Moment hierarchy for the transverse-field Ising ferromagnet on the doubly decorated tungsten carbide net, J = (−1, −1), h = 2.5

Spins 1/2 with Pauli matrices X, Y, Z sit on the infinite tungsten carbide net with two extra sites in a row on every bond. Its 3D cell has 14 sites (A1, A2, B1 to B12), and B7(0,−1,−1) is B7 shifted by (0,−1,−1) cells. Each cell's 18 bonds form two symmetry classes:
class 1, J₁ = −1: A1–B1, A1–B2, A1–B4, A1–B5, A1–B8, A1–B12, A2–B3, A2–B6, A2–B7(0,−1,−1), A2–B9, A2–B10, A2–B11 (making six-arm stars)
class 2, J₂ = −1: B1–B7, B2–B3, B4–B11(0,0,1), B5–B6(−1,0,0), B8–B10(−1,0,1), B9–B12(0,−1,0) (making dimers)
H = Σ J ZᵢZⱼ − h Σ Xᵢ counts each bond once, with h = 2.5. Bound the ground-state energy per site, e.

Bounds and proved ranges are rounded outwards (lower ends down, upper ends up). Gaps and percentages come from the printed numbers.

Let z₁, z₂ be the means of ⟨ZZ⟩ over each class and x(A), x(B) those of ⟨X⟩ over each letter's sites. Then e = −(6/7)z₁ − (3/7)z₂ − (5/14)x(A) − (15/7)x(B). Squares give a first bound. Products are symmetrized, so that anticommuting strings cancel, and a string outside H is bounded by ±1.
Call A1 site 0 and B1, B2, B4, B5, B8, B12 sites 1 to 6, with T₁ = Z₀Z₁+Z₀Z₂+Z₀Z₃+Z₀Z₄+Z₀Z₅+Z₀Z₆ and T₂ = X₀. For V = −1.1 + 0.1 T₁ + T₂,
  0 ≤ V² = 1.21 − 0.22 T₁ − 2.2 T₂ + 0.01 T₁² + 0.2 T₁T₂ + T₂².
On average T₁ = 6z₁, T₂ = x(A), T₁² ≤ 36, T₁T₂ = 0 and T₂² = 1, so −1.32 z₁ − 2.2 x(A) ≥ −2.57.
Call B1 site 0 and A1, B7 sites 1 to 2, with T₁ = Z₀Z₁, T₂ = Z₀Z₂ and T₃ = X₀. For V = −1.1 + 0.3 T₁ + 0.2 T₂ + T₃,
  0 ≤ V² = 1.21 − 0.66 T₁ − 0.44 T₂ − 2.2 T₃ + 0.09 T₁² + 0.12 T₁T₂ + 0.6 T₁T₃ + 0.04 T₂² + 0.4 T₂T₃ + T₃².
On average T₁ = z₁, T₂ = z₂, T₃ = x(B), T₁² = 1, T₁T₂ ≤ 1, T₁T₃ = 0, T₂² = 1, T₂T₃ = 0 and T₃² = 1, so −0.66 z₁ − 0.44 z₂ − 2.2 x(B) ≥ −2.46.
Multiplying by 0.1623 and 75/77 and adding gives e ≥ −2.81322 + R, with the remainder R = −0.00005 z₁ − 0.00009 x(A) (rounded away from zero). Since z₁ ≤ 1 and x(A) ≤ 1, R ≥ −0.00014. So e ≥ −2.8134.

Any state bounds e from above. These repeat a unit along the given cell vectors, perhaps with commuting or disjoint gates on top, so that interval arithmetic can evaluate them on the infinite lattice.
optimized unit | repeated by | e ≤
14 unentangled spins | (1,0,0) (0,1,0) (0,0,1) | −2.5276
14 spins with 18 commuting gates exp(−iθSᶻSᶻ), one a bond, in local axes | (1,0,0) (0,1,0) (0,0,1) | −2.6204
one 14-site cluster | (1,0,0) (0,1,0) (0,0,1) | −2.5945
one 15-site and one 13-site cluster joined by four 4-site and one 2-site gate | (1,1,−1) (1,0,0) (0,1,1) | −2.6300

The matrix ⟨P†Q⟩ over any list of operators is positive semidefinite in every state. A ground state averaged over symmetries keeps its energy, so entries can be equated under translations and 24 point operations, and many vanish or coincide by spin symmetries and time reversal. Optimizing over the remaining entries, or moments, is a semidefinite program, whose dual certificate is verified in interval arithmetic. Lists are centred on A1 and B1, with 1 included, and reach is the sum of an operator's sites' distances from the centre, in bonds. For example, with A1, B1, B2, B4 as sites 0 to 3, the matrix's real part includes
P \ Q | Z₀ | Z₁ | Z₂ | Z₃ | iY₀
Z₀ | 1 | z₁ | z₁ | z₁ | x(A)
Z₁ | z₁ | 1 | ⟨Z₁Z₂⟩ | ⟨Z₁Z₃⟩ | 0
Z₂ | z₁ | ⟨Z₁Z₂⟩ | 1 | ⟨Z₂Z₃⟩ | 0
Z₃ | z₁ | ⟨Z₁Z₃⟩ | ⟨Z₂Z₃⟩ | 1 | 0
iY₀ | x(A) | 0 | 0 | 0 | 1

rung | operators added (how many at each centre) | moments | e ≥ | relative gap to −2.6300 | uncertified z₁, z₂, x(A), x(B) | seconds
1 | X, Y, Z to reach 1 (21+9); H's own bond strings to reach 1 (6+2) | 25 | −2.6749 | 1.7% | 0.34, 0.31, 0.81, 0.92 | <0.1
2 | X, Y, Z to reach 3 (57+57); H's own bond strings to reach 3 (12+8) | 184 | −2.6438 | 0.52% | 0.27, 0.24, 0.84, 0.94 | <0.1
3 | other Pauli strings on bonds to reach 3 (96+64) | 587 | −2.6362 | 0.24% | 0.24, 0.22, 0.86, 0.95 | 0.4
4 | products of spins two steps apart to reach 2 (189+63) | 1351 | −2.6357 | 0.22% | 0.23, 0.22, 0.86, 0.95 | 2
5 | X, Y, Z to reach 6 (297+315); H's own bond strings to reach 5 (18+18) | 4475 | −2.6341 | 0.16% | 0.22, 0.21, 0.87, 0.95 | 29
Three-spin products live on connected triples.

Starting from rung 4's −2.6357, each group of operators is either dropped or extended by one shell, and the extensions' gains were used to choose rung 5:
operators | e ≥ if dropped | next reach (how many) | moments | e ≥ if extended
X, Y, Z | −2.6408 | 4 (147+87) | 2076 | −2.6344
H's own bond strings | −2.6358 | 5 (18+18) | 1521 | −2.6356
other Pauli strings on bonds | −2.6371 | 5 (144+144) | 2417 | −2.6355
products of spins two steps apart | −2.6362 | not run | – | –
three-spin products | absent | 2 (405+27) | 1889 | −2.6355
Dropping X, Y, Z costs most, 0.0051 or 89% of that rung's gap. Of the extensions that were run, that of X, Y, Z gains most, 0.0013 or 23% of that rung's gap.

Rung 5 raises the −2.8134 worked out above to −2.6341, with a separate certificate that isn't printed. So −2.6341 ≤ e ≤ −2.6300, which is 0.1024 to 0.1065 below the unentangled state's −2.5276. Quantum Monte Carlo on 896 sites at temperature 1/10 gives an uncertified −2.6330 ± 0.0006. Minimizing and maximizing a mean under rung 4 and e ≤ −2.6300 bounds it too.
symmetry-averaged mean | rung 5, uncertified | best trial state | proved range
z₁ | 0.225 | 0.211 | 0.172 to 0.303
z₂ | 0.209 | 0.192 | 0.142 to 0.293
x(A) | 0.869 | 0.878 | not run
x(B) | 0.953 | 0.958 | 0.920 to 0.970
ZZ on A1–B3 (2 steps) | 0.075 | not run | 0.021 to 0.190
ZZ on A1–A2 (3 steps) | 0.036 | not run | −0.051 to 0.265
ZZ on A1–B6 (4 steps) | 0.015 | not run | −0.055 to 0.167
ZZ on A1–B11 (4 steps) | 0.016 | not run | not run

At other values of h, rung 4 and a state with commuting gates, its repeating unit and angles chosen afresh for each row, give these bounds, beside the rung's uncertified means:
h | e ≥ | e ≤ | relative gap | z₁ | z₂ | x(A) | x(B) | ZZ on A1–B3
1 | −1.5132 | −1.5116 | 0.11% | 0.85 | 0.78 | 0.21 | 0.49 | 0.84
1.5 | −1.7955 | −1.7867 | 0.49% | 0.64 | 0.56 | 0.42 | 0.71 | 0.61
2 | −2.1820 | −2.1571 | 1.2% | 0.37 | 0.33 | 0.72 | 0.89 | 0.27
3 | −3.1106 | −3.1021 | 0.27% | 0.18 | 0.17 | 0.91 | 0.97 | 0.05
3.5 | −3.5939 | −3.5885 | 0.15% | 0.15 | 0.15 | 0.94 | 0.98 | 0.04
4.5 | −4.5724 | −4.5698 | 0.057% | 0.11 | 0.11 | 0.96 | 0.99 | 0.02